Which solvable potential comes closest to a sum of two powers?

In the continuum in three dimensions, H = −∇² + V(r) (ħ = 1, mass ½), with V(r) = r⁴ + √r. With n radial nodes, bound the levels (n = 0, ℓ = 0), (n = 0, ℓ = 1), (n = 0, ℓ = 2) and (n = 1, ℓ = 1) by pointwise comparison with solvable potentials. Errors, in brackets, are relative to the kinetic energy.

Bounds are rounded outwards (lower ones down, upper ones up); bounds on U − W may have an extra margin. Errors and the gap come from the printed numbers.

Let U be V plus the centrifugal term. If U − W ≥ c everywhere, min–max puts each level above c plus W's level, and U − W ≤ c puts it below. Each c is proved in interval arithmetic, for rounded parameters. Only some of the forms tried are listed. On each side the last is the best, leaving aside any that barely improves on a simpler one. Errors are measured from the middle of the node count's interval.

For n = 0, ℓ = 0, U = r⁴ + √r, and a validated node count gives 4.714 < E < 4.715, with a kinetic energy near 2.61.
- The oscillator form, W = s(s − 1)/r² + b²r², has the level b(4n + 2s + 1). With s = 1 and b = 1.5: W = 2.25r² and U − W ≥ −0.251, tightest at r ≈ 1.0. Adding 1.5·3 ≈ 4.500 gives E ≥ 4.24 (18%).
- From below, the search found no gain from moving s away from 1 in the oscillator form.
- The trigonometric Rosen–Morse form, W = s(s − 1)α²/sin²(αr) − bα cot(αr), has the level −b²/(2n + 2s)² + α²(n + s)² inside a wall at π/α. With α = 1.6, s = 1.36 and b = 1.65: W = 1.253376/sin²(1.6r) − 2.64 cot(1.6r) and U − W ≤ 0.909, tightest at r ≈ 0.53 and 1.4. Adding 2.176² − (1.65/2.72)² ≈ 4.367 gives E ≤ 5.28 (22%).
The gap is 40%. This is how far the two best curves lie from U:
r | 0.24 | 0.5 | 0.85 | 1.2 | 1.6
probability inside r | 2% | 15% | 50% | 83% | 98%
oscillator, below | 0.61 | 0.46 | 0.07 | 0.18 | 2.31
trigonometric Rosen–Morse, above | 2.81 | 0.01 | 0.21 | 0.12 | 1.26

For n = 0, ℓ = 1, U = r⁴ + √r + 2/r², and a validated node count gives 8.144 < E < 8.145, with a kinetic energy near 4.83.
- Oscillator, with s = 2 and b = 1.74: W = 2/r² + 3.0276r² and U − W ≥ −1.192, tightest at r ≈ 1.2. Adding 1.74·5 ≈ 8.700 gives E ≥ 7.50 (13%).
- The Morse form, W = α²b²(e^(−2α(r − s)) − 2e^(−α(r − s))), has the level −α²(b − n − ½)² if b > n + ½, on the whole line, which only lowers it. With α = 0.47, s = 0.978 and b = 17.9: W = 70.778569[e^(−0.94(r − 0.978)) − 2e^(−0.47(r − 0.978))] and U − W ≥ 74.53, tightest at r ≈ 0.65 and 1.4. Adding −(0.47·17.4)² ≈ −66.880 gives E ≥ 7.65 (10%).
- Trigonometric Rosen–Morse, with α = 1.3, s = 2.41 and b = 2.98: W = 5.742789/sin²(1.3r) − 3.874 cot(1.3r) and U − W ≤ −1.015, tightest at r ≈ 0.77 and 1.5. Adding 3.133² − (2.98/4.82)² ≈ 9.433 gives E ≤ 8.42 (5.7%).

For n = 0, ℓ = 2, U = r⁴ + √r + 6/r², and a validated node count gives 11.957 < E < 11.958, with a kinetic energy near 7.32.
- Oscillator, with s = 3 and b = 1.93: W = 6/r² + 3.7249r² and U − W ≥ −2.307, tightest at r ≈ 1.3. Adding 1.93·7 ≈ 13.510 gives E ≥ 11.20 (10%).
- Morse, with α = 0.32, s = 1.19 and b = 43.8: W = 196.448256[e^(−0.64(r − 1.19)) − 2e^(−0.32(r − 1.19))] and U − W ≥ 203.596, tightest at r ≈ 0.87 and 1.6. Adding −(0.32·43.3)² ≈ −191.989 gives E ≥ 11.60 (4.9%).
- Trigonometric Rosen–Morse, with α = 1.1, s = 3.71 and b = 6.37: W = 12.165461/sin²(1.1r) − 7.007 cot(1.1r) and U − W ≤ −3.75, tightest at r ≈ 0.99 and 1.7. Adding 4.081² − (6.37/7.42)² ≈ 15.918 gives E ≤ 12.17 (2.9%).

For n = 1, ℓ = 1, U = r⁴ + √r + 2/r², and a validated node count gives 17.123 < E < 17.124, with a kinetic energy near 10.8.
- Oscillator, with s = 2 and b = 2.1: W = 2/r² + 4.41r² and U − W ≥ −3.65, tightest at r ≈ 1.5. Adding 2.1·9 ≈ 18.90 gives E ≥ 15.2 (18%).
- Morse, with α = 0.42, s = 0.992 and b = 26: W = 119.2464[e^(−0.84(r − 0.992)) − 2e^(−0.42(r − 0.992))] and U − W ≥ 121.7, tightest at r ≈ 0.52 and 1.7. Adding −(0.42·24.5)² ≈ −105.88 gives E ≥ 15.8 (12%).
- Trigonometric Rosen–Morse, with α = 1.2, s = 2.5 and b = 4.88: W = 5.4/sin²(1.2r) − 5.856 cot(1.2r) and U − W ≤ 0.732, tightest at r ≈ 0.63 and 1.8. Adding 4.2² − (4.88/7)² ≈ 17.154 gives E ≤ 17.89 (7.1%).

By these comparisons, the step from (n = 0, ℓ = 2) up to (n = 1, ℓ = 1) is between 3.6 and 6.3, which proves their order.